Hydrogen in a lens-shaped cavity and an electric field

Hard paraboloids keep an electron to r + z < 2 and r − z < 3, with H = −½∇² − 1/r + 0.2z, in atomic units. Enclose E, the lowest level with L_z = 0, in the 3D continuum.

Bounds are rounded outwards (lower ones down, upper ones up), as are the least and greatest ratios before they are added. Gaps come from the printed numbers.

The cavity runs from z = −1.5 to 1, so the free atom gives E ≥ −0.5 − 0.3.

With ξ = r + z, η = r − z and ψ = f(ξ)g(η), r(H − ε)ψ/ψ = α(ξ) + β(η) − 1, where
  αf = −ξf″ − f′ + (0.05ξ² − ½εξ)f,
  βg = −ηg″ − g′ + (−0.05η² − ½εη)g.
For positive f and g that vanish at the wall, min α + min β ≥ 1 proves E ≥ ε, and max α + max β ≤ 1 proves E ≤ ε, since (H − ε)ψ/ψ then has one sign (Barta). Put ξ = 2t in f and η = 3t in g, with derivatives in t from now on. When a quotient's numerator and denominator are expanded in t^j(1 − t)^(n − j), it is a weighted mean of the ratios of their coefficients.

At ε = 0.31:
  αf = −½t f″ − 0.5f′ − (0.31t − 0.2t²)f, and a finite α needs f″(1) = −f′(1),
  f = (1 − t)(126 − 43t − 6t² + 6t³ − t⁴) = 126 − 169t + 37t² + 12t³ − 7t⁴ + t⁵,
  α = (84.5 − 28.56t − 4.97t² + 5.76t³ − 3.06t⁴ + 1.51t⁵ − 0.2t⁶)/(126 − 43t − 6t² + 6t³ − t⁴),
  with ratios 84.5/126 ≈ 0.67063, 478.44/713 ≈ 0.67102, 1119.73/1669 ≈ 0.67090, 1390.28/2072 ≈ 0.67098, 966.3/1441 ≈ 0.67058, 356.99/533 ≈ 0.66977, 54.98/82 ≈ 0.67049.
  3βg = −t g″ − g′ − (1.395t + 1.35t²)g, and a finite β needs g″(1) = −g′(1),
  g = (1 − t)(54 − t − 4t² − 7t³ + 2t⁴) = 54 − 55t − 3t² − 3t³ + 9t⁴ − 2t⁵,
  β = (55 − 8.33t + 22.495t² − 43.07t³ + 15.165t⁴ + 6.66t⁵ − 2.7t⁶)/[3(54 − t − 4t² − 7t³ + 2t⁴)],
  with ratios 55/162 ≈ 0.33951, 321.67/969 ≈ 0.33196, 805.845/2403 ≈ 0.33535, 1063.61/3141 ≈ 0.33862, 762.625/2271 ≈ 0.33581, 286.11/858 ≈ 0.33346, 45.22/132 ≈ 0.34258.
Since 0.6697 + 0.3319 > 1, E ≥ 0.31.

At ε = 0.35:
  αf = −½t f″ − 0.5f′ − (0.35t − 0.2t²)f,
  f = (1 − t)(67 − 22t − 3t² + 2t³) = 67 − 89t + 19t² + 5t³ − 2t⁴,
  α = (44.5 − 16.95t + 5.1t² − 3.35t³ − 1.3t⁴ + 0.4t⁵)/(67 − 22t − 3t² + 2t³),
  with ratios 44.5/67 ≈ 0.6642, 205.55/313 ≈ 0.6567, 382.3/579 ≈ 0.6603, 355.25/531 ≈ 0.6690, 162/242 ≈ 0.6694, 28.4/44 ≈ 0.6455.
  12βg = −4t g″ − 4g′ − (6.3t + 5.4t²)g,
  g = (1 − t)(53 + t − 5t² − 7t³ + 2t⁴) = 53 − 52t − 6t² − 2t³ + 9t⁴ − 2t⁵,
  β = (208 − 29.9t + 83.5t² − 173.9t³ + 71.1t⁴ + 25.2t⁵ − 10.8t⁶)/[12(53 + t − 5t² − 7t³ + 2t⁴)],
  with ratios 208/636 ≈ 0.3270, 1218.1/3828 ≈ 0.3182, 3054/9540 ≈ 0.3201, 4021.1/12516 ≈ 0.3213, 2871.4/9072 ≈ 0.3165, 1078.2/3432 ≈ 0.3142, 173.2/528 ≈ 0.3280.
Since 0.670 + 0.329 < 1, E ≤ 0.35.

Polynomials fitted to flatten α and β do better, and are checked exactly. Numerical solutions guide the fits and each ε. The ranges are taken at ε ≈ E, and gaps are relative to the rise 0.822 above the free level. Degree 2 gave no enclosure.
degree | range of α | range of β | lower | upper | relative gap | seconds
3 | 0.058 | 0.039 | 0.23 | 0.42 | 0.23 | 0.1
4 | 0.0082 | 0.024 | 0.294 | 0.357 | 0.077 | 0.1
6 | 3.6e-5 | 7.7e-5 | 0.32207 | 0.32227 | 2.4e-4 | 0.1
8 | 7.9e-9 | 1.1e-6 | 0.3221728 | 0.3221748 | 2.4e-6 | 0.1
11 | 1.8e-12 | 2.0e-10 | 0.32217374606 | 0.32217374643 | 4.5e-10 | 0.2
α and β approach the separation constants 0.6681 and 0.3319 (uncertified).

Varying the coefficient of z:
coefficient of z | lower | upper
−0.2 | 0.40370 | 0.40371
0 | 0.36477 | 0.36478
0.2 | 0.32217 | 0.32218
0.4 | 0.27586 | 0.27587
E is concave in that coefficient, so at 0.2 the chords give −0.232 ≤ ⟨z⟩ ≤ −0.212.